Bounds on the spin states of a dimer of edge-sharing t₂g ions with eight electrons

The cluster has six orbitals and eight electrons, with model parameters in eV:
- ion A: orbitals xz, yz and xy at ε = 0, with xz and yz raised by 0.5; U = 1.5, J = 0.3
- ion B: orbitals xz, yz and xy at ε = −2, with xz and yz raised by 0.5; U = 1.5, J = 0.3
Each atom has Σ εᵢnᵢ + U Σ nᵢ↑nᵢ↓, plus Kanamori's (U − 5J/2)nᵢnⱼ − 2J Sᵢ·Sⱼ + J(c†ᵢ↑c†ᵢ↓cⱼ↓cⱼ↑ + h.c.) for each pair of its orbitals. The hopping −t Σσ (c†ᵢσ cⱼσ + h.c.) has t = 0.8 for A(xy)–B(xy); t = −0.2 for A(xz)–B(yz) and A(yz)–B(xz).

E(S) is this finite model's lowest energy with total spin S, measured from 3.3 eV, the rounded minimum without hopping. Which spin is lowest, and how much of the Hilbert space does a proof need?

Bounds are rounded outwards (lower ones down, upper ones up, after a tiny safety margin that can shift even round values). Unless stated otherwise, differences and percentages come from the printed numbers.

Write n(s) for an atom with n electrons and spin s. The atomic multiplets used below are
- A: 2(1) at 1.1; 3(3/2) at 2.8; 3(1/2) at 3.417, 3.7, 4.3 and 4.583; 4(1) at 6.1 and 6.6; 4(0) at 6.7 and 7.2; 5(1/2) at 10.5
- B: 3(1/2) at −2.3; 4(1) at −1.9 and −1.4; 4(0) at −1.3, −0.9 and −0.8; 5(1/2) at 0.5 and 1; 6(0) at 3.5

Sort the states of spin S into classes by the multiplet on each atom. If a state's parts have lengths xₖ, then ⟨H⟩ ≥ Σ fₖxₖ² − 2Σ τₖₗxₖxₗ, where fₖ is class k's atomic energy and τₖₗ, for l < k, is the norm of the hopping between two classes. So this comparison matrix's lowest eigenvalue bounds E(S) from below. H also conserves the parity of the electron count in each of {A(xz), B(yz)}, {A(yz), B(xz)} and {A(xy), B(xy)}, so each parity sector can have its own matrix, and E(S) is at least the least of their bounds. Numerically a lowest state lies in (even, odd, odd) for S = 1 and (odd, even, odd) for S = 2. There the matrix has 22 classes for S = 1 and four classes for S = 2, of which the table lists the main ones.

class | A B | f | τ to earlier rows, S = 1 | τ to earlier rows, S = 2 | x² at the bound, S = 1 | true weight
1 | 3(3/2) 5(1/2) | 0 | – | – | 0.527 | 0.763
2 | 3(1/2) 5(1/2) | 0.9 | – | no such state | 0.147 | 0.011
3 | 3(1/2) 5(1/2) | 1.117 | – | no such state | 0.033 | 0.028
4 | 2(1) 6(0) | 1.3 | 0.231 to 1, 0.216 to 2, 0.771 to 3 | no such state | 0.047 | 0.044
5 | 4(1) 4(1) | 6.1 − 1.4 − 3.3 = 1.4 | 0.462 to 1, 0.653 to 2, 0.193 to 3 | 0.800 to 1 | 0.105 | 0.073
6 | 4(1) 4(1) | 6.6 − 1.9 − 3.3 = 1.4 | 0.115 to 1, 0.216 to 2 | 0.200 to 1 | 0.014 | 0.005
7 | 3(1/2) 5(1/2) | 1.5 | 0.141 to 4, 0.141 to 6 | no such state | 0.002 | 0.001
8 | 4(0) 4(1) | 6.7 − 1.4 − 3.3 = 2 | 0.800 to 2, 0.193 to 3 | no such state | 0.020 | 0.002
9 | 4(0) 4(1) | 7.2 − 1.9 − 3.3 = 2 | 0.224 to 2, 0.100 to 7 | no such state | 0.003 | 0.0002
10 | 4(1) 4(0) | 6.1 − 0.8 − 3.3 = 2 | 0.653 to 1, 0.462 to 2, 0.136 to 3 | no such state | 0.072 | 0.056
11 | 4(1) 4(0) | 6.6 − 1.3 − 3.3 = 2 | 0.231 to 1, 0.200 to 2, 0.141 to 7 | no such state | 0.014 | 0.010
12 | 3(1/2) 5(1/2) | 2.283 | 0.214 to 4, 0.0534 to 5, 0.0534 to 8, 0.0377 to 10 | no such state | 0.002 | 0.0007
13 | 4(1) 4(0) | 2.4 | 0.148 to 1, 0.138 to 2, 0.0911 to 3, 0.0905 to 7, 0.329 to 12 | no such state | 0.005 | 0.003
14 | 5(1/2) 3(1/2) | 4.9 | 0.216 to 5, 0.653 to 6, 0.200 to 8, 0.462 to 9, 0.224 to 10, 0.800 to 11 | no such state | 0.004 | 0.001
the rest | … | … | … | … | 0.005 | 0.002

With their entries unrounded, the whole matrices' lowest eigenvalues are at least −0.591 and −0.389. Next, keep all states below a cut in f. Alone they give an upper bound. Keeping their coupling to the rest, whose own block is replaced by floors from its comparison matrix, gives a lower bound. For S = 1 the cuts keep 14, 69 and 99 of 105 states. The last row is a verified diagonalization, and the others took 0.3 s in all.

method | E(1) | E(2)
classes by charge alone | ≥ −1.371 | ≥ −0.531
classes by multiplet | ≥ −0.591 | ≥ −0.389
classes by multiplet and parity | ≥ −0.591 | ≥ −0.389
cut at 1 eV | [−0.591, 0.001] | [−0.389, 0.001]
cut at 3 eV | [−0.447, −0.410] | [−0.389, −0.381]
cut at 6 eV | [−0.422, −0.421] | [−0.389, −0.388]
all states | [−0.4215, −0.4214] | [−0.3883, −0.3882]

For S = 1 the multiplet bound in the sector shown misses the last row's upper end by 0.1696 eV, or 40% of |E(1)|, which measures the gain from hopping. Making the true state's couplings between classes all negative accounts for 36% of the unrounded slack; that part is interference around loops of classes. The ground state is a triplet, as the same diagonalization puts the spins not shown at or above 0.12 eV, and the quintet is 33.1 to 33.3 meV higher. Given its upper bound, the rows down to classes by multiplet already exclude the other spin shown.

With every hopping scaled, the bound by multiplet and parity and a numerical eigenvector give these brackets.

factor | E(1) | E(2) | width/|E(1)|
0.25 | [−0.02911, −0.02818] | [−0.02978, −0.02977] | 3.3%
0.5 | [−0.126, −0.111] | [−0.11306, −0.11305] | 14%
1.5 | [−1.312, −1.201] | [−0.74225, −0.74224] | 9.2%
2 | [−2.196, −2.054] | [−1.13550, −1.13549] | 6.9%